Nucleation of superconductivity in a film in a reversing magnetic field

The linearized Ginzburg–Landau operator H = −∂²/∂x² + (−i∂/∂y − A(x))² acts in the continuum strip, with ∂ψ/∂x = ½ψ at x = 0 and ∂ψ/∂x = −½ψ at x = 4. The field B = A′ is 0.5 for 0 < x < 1.5, −2 for 1.5 < x < 3 and 2 for 3 < x < 4, and A(0) = 0. Enclose E, the bottom of the spectrum.

Bounds are rounded outwards (lower ones down, upper ones up), and the least values of G and the parabolas' minima are rounded down. Gaps come from the printed numbers.

Here A = ½x, −2x + 3.75 and 2x − 8.25 in turn. For ψ = e^(iky)f(x), the potential for f is (A − k)², with lowest level E(k).

From above, take f = 6 + x − x² on 0 < x < 3, and 0 elsewhere.
x | ∫f² | ∫f′² | ∫Af² | ∫A²f²
0 to 1.5 | 4329/80 | 3/2 | 24921/1280 | 168561/17920
1.5 to 3 | 1359/80 | 39/2 | −243/160 | 58563/8960
The best k is ⟨A⟩ ≈ 0.25247, with energy 0.2954 + 0.2242 − 0.0637 + 0.2532 (the last from the boundary), so E ≤ 0.710.

At k = 0.3, for any continuous F, expanding ∫(f′ + Ff)² ≥ 0 bounds E(k) by the least of G = F′ − F² + (A − 0.3)².
x | F | G | least
0 to 0.25 | −0.5 + 0.72x | 0.56 + 0.42x − 0.2684x² | 0.560
0.25 to 0.5 | −0.48 + 0.64x | 0.4996 + 0.3144x − 0.1596x² | 0.568
0.5 to 0.75 | −0.46 + 0.6x | 0.4784 + 0.252x − 0.11x² | 0.576
0.75 to 1 | −0.43 + 0.56x | 0.4651 + 0.1816x − 0.0636x² | 0.565
1 to 1.25 | −0.43 + 0.56x | 0.4651 + 0.1816x − 0.0636x² | 0.583
1.25 to 1.5 | −0.38 + 0.52x | 0.4656 + 0.0952x − 0.0204x² | 0.552
1.5 to 1.75 | −1.04 + 0.96x | 11.7809 − 11.8032x + 3.0784x² | 0.552
1.75 to 2 | −1.32 + 1.12x | 11.2801 − 10.8432x + 2.7456x² | 0.574
2 to 2.25 | −1.32 + 1.12x | 11.2801 − 10.8432x + 2.7456x² | 0.576
2.25 to 2.5 | −0.87 + 0.92x | 12.0656 − 12.1992x + 3.1536x² | 0.582
2.5 to 2.75 | 0.93 + 0.2x | 11.2376 − 14.172x + 3.96x² | 0.557
2.75 to 3 | 5.44 − 1.44x | −19.1311 + 1.8672x + 1.9264x² | 0.572
3 to 3.25 | 11.92 − 3.6x | −72.5839 + 51.624x − 8.96x² | 0.554
3.25 to 3.5 | 5.94 − 1.76x | 36.0589 − 13.2912x + 0.9024x² | 0.594
3.5 to 3.75 | 1.32 − 0.44x | 70.9201 − 33.0384x + 3.8064x² | 0.553
3.75 to 4 | −1.53 + 0.32x | 71.0816 − 33.2208x + 3.8976x² | 0.560
The boundary terms have the right sign, as F(0) = −0.5 ≥ −0.5 and F(4) = −0.25 ≤ 0.5, so E(0.3) ≥ 0.552, against an uncertified estimate of 0.631.

A ranges from −2.25 to 0.75, and beyond those k the potential only rises. In between, E(k) − k² is a minimum of functions linear in k, so it's concave and lies above its chords. Fine step potentials bound E(k) at each node:
k | E(k) ≥ | parabola below E back to the last node (rounded) | its minimum
−2.25 | 1.719 | – | –
−0.6 | 1.037 | k² + 2.4367k + 2.1390 | 0.654 at −1.22
0 | 0.694 | k² + 0.0283k + 0.6940 | 0.693 at −0.01
0.2 | 0.635 | k² − 0.4950k + 0.6940 | 0.635 at 0.2
0.3 | 0.630 | k² − 0.5500k + 0.7050 | 0.629 at 0.28
0.75 | 0.830 | k² − 0.60556k + 0.72167 | 0.629 at 0.30
The weakest stretch, 0.2 to 0.3, gives E ≥ 0.629.

Finite elements at k = 0.278 give E ≤ 0.630125. Adding nodes where the bound is weakest, with each E(k) bounded to five places:
nodes | weakest k | lower | gap/max abs(B) | seconds
2 | −0.60 | −1.0 | 0.82 | 0.08
4 | 0.05 | 0.613 | 0.0086 | 0.1
7 | 0.28 | 0.630051 | 3.7e-5 | 0.2
With 7 nodes, the parabolas stay above the unrounded upper bound outside [0.27, 0.3], so any minimizing k lies there.

At k = 0.278, ⟨x⟩ ≈ 1.01, ⟨(A − k)²⟩ ≈ 0.156 and E″ ≈ 1.7, and the regions hold 0.7785, 0.2185 and 0.0030 of the state (uncertified).